Temple and Schur bounds for Fe₅ as a 5-site fragment of the triangular lattice

All 5 sites are Fe³⁺ (s = 5/2). H = Σ J Sᵢ·Sⱼ over 6 bonds (model values, cm⁻¹):
J = 40 on 4–5
J = 35 on 3–5
J = 10 on 1–2, 2–3, 2–4, 3–4
Bound E(S), the lowest energy of total spin S, and find the ground state's spin.

Bounds are rounded outwards (lower ones down, upper ones up), and the squared elements w and the terms of Schur's sum are rounded up. Errors and differences come from the printed numbers.

With S(…) summing spins, H is H₀ = 10 S₃·S₄ + 35 S(3,4)·S₅ + 10 S(1,3,4,5)·S₂ plus V = −10 S₂·S₅ + 5 S₄·S₅. If S(3,4), S(3,4,5) and S(1,3,4,5) have spins a, b and c, H₀ has Kambe's levels ε = −12.5 a(a+1) + 17.5 b(b+1) − 5 c(c+1) + 5 S(S+1) − 284.375. Piece by piece,
  −10 S₂·S₅ ≥ −10×(5/2)×(5/2) = −62.5
  5 S₄·S₅ ≥ −5×(5/2)×(5/2 + 1) = −43.75
So V ≥ −62.5 − 43.75 = −106.25.

By Weyl, a sector's nth level is at least its nth ε − 106.25; ρ is this bound for n = 2. Its first Kambe state has ⟨H⟩ = η ≥ E, where each bond of V adds J × projection factors × the dot product of the groups it joins. V's squared elements w to other states follow from 6j symbols, and only nonzero ones are listed. Temple gives E ≥ η − Σw/(ρ − η) if η < ρ. The Schur complement gives E ≥ L if L < ρ and Σ w/(ε − 106.25 − L) ≤ η − L.

S = 5/2, 111 multiplets: (a, b, c) = (5, 5/2, 5) at ε = −612.5, (5, 5/2, 4) at −562.5, (4, 3/2, 4) at −525, (5, 5/2, 3) at −522.5, …
  η = −612.5 − 10×(−5/14)×(−15) + 5×(1/2)×(−15) = −4925/7, between −703.572 and −703.571, and ρ = −668.75.
  To (5, 5/2, 4) at −562.5: w = 10²×6875/7056 < 97.44
  To (5, 7/2, 5) at −490: w = 10²×675/196 < 344.4
  To (4, 5/2, 5) at −487.5: w = 5²×275/144 < 47.75
  To (5, 7/2, 4) at −440: w = 10²×25/588 < 4.252
  Temple: E ≥ −703.572 − 493.842/34.821 ≥ −717.76.
  Schur: L = −709.45 works, as 97.44/40.7 + 344.4/113.2 + 47.75/115.7 + 4.252/163.2 ≤ 2.395 + 3.043 + 0.413 + 0.027 = 5.878 ≤ 5.878.

S = 3/2, 84 multiplets: (a, b, c) = (5, 5/2, 4) at ε = −587.5, (4, 3/2, 4) at −550, (5, 5/2, 3) at −547.5, (5, 5/2, 2) at −517.5, …
  η = −587.5 − 10×(−5/14)×(−25/2) + 5×(1/2)×(−15) = −9375/14, between −669.643 and −669.642, and ρ = −656.25.
  To (5, 5/2, 3) at −547.5: w = 10²×1875/1372 < 136.7
  To (5, 7/2, 4) at −465: w = 10²×20625/3136 < 657.7
  To (4, 5/2, 4) at −462.5: w = 5²×275/144 < 47.75
  To (5, 7/2, 3) at −425: w = 10²×2025/21952 < 9.225
  Temple: E ≥ −669.643 − 851.375/13.392 ≥ −733.22, worse than Weyl's −693.75.
  Schur: L = −681.12 works, as 136.7/27.37 + 657.7/109.87 + 47.75/112.37 + 9.225/149.87 ≤ 4.995 + 5.987 + 0.425 + 0.062 = 11.469 ≤ 11.477.

S = 7/2, 120 multiplets: (a, b, c) = (5, 5/2, 5) at ε = −577.5, (5, 5/2, 4) at −527.5, (5, 7/2, 6) at −515, (4, 3/2, 4) at −490, …
  η = −577.5 − 10×(−5/14)×(−23/2) + 5×(1/2)×(−15) = −9185/14, between −656.072 and −656.071, and ρ = −633.75.
  To (5, 5/2, 4) at −527.5: w = 10²×100/49 < 204.1
  To (5, 7/2, 6) at −515: w = 10²×975/176 < 554
  To (5, 7/2, 5) at −455: w = 10²×1587/784 < 202.5
  To (4, 5/2, 5) at −452.5: w = 5²×275/144 < 47.75
  To (5, 7/2, 4) at −405: w = 10²×48/539 < 8.906
  Temple: E ≥ −656.072 − 1017.256/22.321 ≥ −701.65, worse than Weyl's −683.75.
  Schur: L = −673.94 works, as 204.1/40.19 + 554/52.69 + 202.5/112.69 + 47.75/115.19 + 8.906/162.69 ≤ 5.079 + 10.515 + 1.797 + 0.415 + 0.055 = 17.861 ≤ 17.868.

Diagonalization certifies −706.8389 ≤ E(5/2) ≤ −706.8388. Errors from that upper end, relative to η − E ≈ −703.571 + 706.8388 = 3.2678, with Schur and Ritz keeping the lowest Kambe states exactly:
  Weyl: ≥ −718.75 (365%)
  Temple: ≥ −717.76 (334%)
  1 state: ≥ −709.45 (80%), ≤ −703.571 (100%)
  2 states: ≥ −707.84 (31%), ≤ −704.97 (57%)
  3 states: ≥ −707.86 (31%), ≤ −704.97 (57%)
  5 states: ≥ −707.83 (30%), ≤ −705.03 (55%)
  9 states: ≥ −706.890 (1.6%), ≤ −706.73 (3.3%)
  16 states: ≥ −706.8474 (0.26%), ≤ −706.818 (0.64%)
Schur's bound holds at every size, but need not rise with it.
Second-order perturbation theory, −703.571 − 97.44/50 − 344.4/122.5 − 47.75/125 − 4.252/172.5 ≈ −708.74, is too low by 58% of η − E.

For other spins Weyl gives E(1/2) ≥ −668.75 from (5, 5/2, 3), E(9/2) ≥ −638.75 from (5, 5/2, 5), E(11/2) ≥ −583.75 from (5, 5/2, 5), and no less for the rest. So S = 5/2 is lowest, by between −681.12 + 706.8388 = 25.7188 and −669.642 + 706.8389 = 37.1969 cm⁻¹.